Glauber dynamics of the hard-core gas on the dice lattice

Every site of the dice lattice (each hub site has 6 neighbours; each rim site has 3 neighbours) has a particle (●) or none (○). A configuration's weight has a factor 0 per bond with both ends occupied, 2 per particle on hub sites and 1/2 per particle on rim sites. At rate 1 each site is redrawn given the rest. Bound the generator's least nonzero decay rate Δ, for all large periodic systems whose sides are multiples of 6 cells.

All bounds and ranges are rounded outwards (lower limits down, upper ones up).

Dobrushin's bound. A one-site difference between two coupled copies heals at rate 1. It spreads to a neighbour no faster than its influence, the total variation by which it changes that neighbour's law. So Δ ≥ 1 − Σ influence. Throughout, outside neighbours are treated as independent, even if shared or adjacent, which only adds cases. A site's law, as one neighbour (the partner) changes, with one row for each value of its odds:
other neighbours | odds ●:○ without the partner | P(●) if the partner is ●, ○ | influence
hub site:
●●●●● | 0:1 | 0, 0 | 0
○○○○○ | 2:1 | 0, 2/3 | 2/3
rim site:
●● | 0:1 | 0, 0 | 0
○○ | 1:2 | 0, 1/3 | 1/3
Here 1 − max(6·1/3, 3·2/3) is −1, so it fails.

Pairs. Minus the generator is a sum H of projectors hₓ = 1 − (conditional average over site x), which commute unless adjacent, so H² ≥ H + Σ{h,h′} over bonds. Also {h,h′} ≥ −c(th + h′/t) for any t > 0, with c the two sites' maximal correlation given the rest. The largest distinct values:
their odds without each other | joint weights | c²
2:1, 1:2 | [[0,4], [1,2]] | 4²/(4·3·1·6) = 2/9
So c ≤ 0.4715. Then weighting hub and rim sites 7:5 multiplies each term by the neighbour's weight over the site's, and 1 − max((30/7)·0.4715, (21/5)·0.4715) is about −1.0, so it fails.

Clusters. A semidefinite program shares the products in H² among the bonds and the connected sets of k sites, so that each set's Σb{h,h′} + Σah is ≥ 0 for every boundary. Then Δ ≥ 1 − Σa, summed over the sets that contain a site.
k | shapes | boundary cases | Δ ≥ (each a constant) | Δ ≥ (each a depends on the neighbours) | unknowns in the latter | seconds
2 | 1 | 3 | fails (≈ −1.0) | fails (≈ −1.0) | 2 | 0.01
3 | 2 | 13 | fails (≈ −0.41) | fails (≈ −0.41) | 10 | 0.01
4 | 4 | 37 | fails (≈ −0.16) | fails (≈ −0.16) | 25 | 0.05
5 | 7 | 120 | fails (≈ −0.091) | fails (≈ −0.091) | 68 | 0.2

Upper bound. Δ ≤ ⟨H²⟩/⟨H⟩ for any test function. Take Σεₓuₓ, with u = 1, 0 on ●, ○ and ε alternating in sign. With dₓ = hₓuₓ, the ratio is 1 + 2Σ_bonds Re(ε*ε′)⟨dd′⟩/Σ_sites |ε|²⟨d²⟩. Each average lies between its extremes over all boundary conditions of a surrounding patch:
patch | ⟨d²⟩ hub | ⟨d²⟩ rim | ⟨dd′⟩ | Δ ≤
9 sites (0.02 s) | 0.049 to 0.219 | 0.012 to 0.223 | 0.0035 to 0.0635 | 0.937
14 sites (0.04 s) | 0.049 to 0.195 | 0.012 to 0.157 | 0.0035 to 0.0493 | 0.918
20 sites (0.6 s) | 0.049 to 0.195 | 0.018 to 0.126 | 0.0035 to 0.0232 | 0.907
Per cell, the last is 1 + (−12·0.0035)/(0.195 + 2·0.126). So Δ ≤ 0.907, and none of these lower bounds is positive.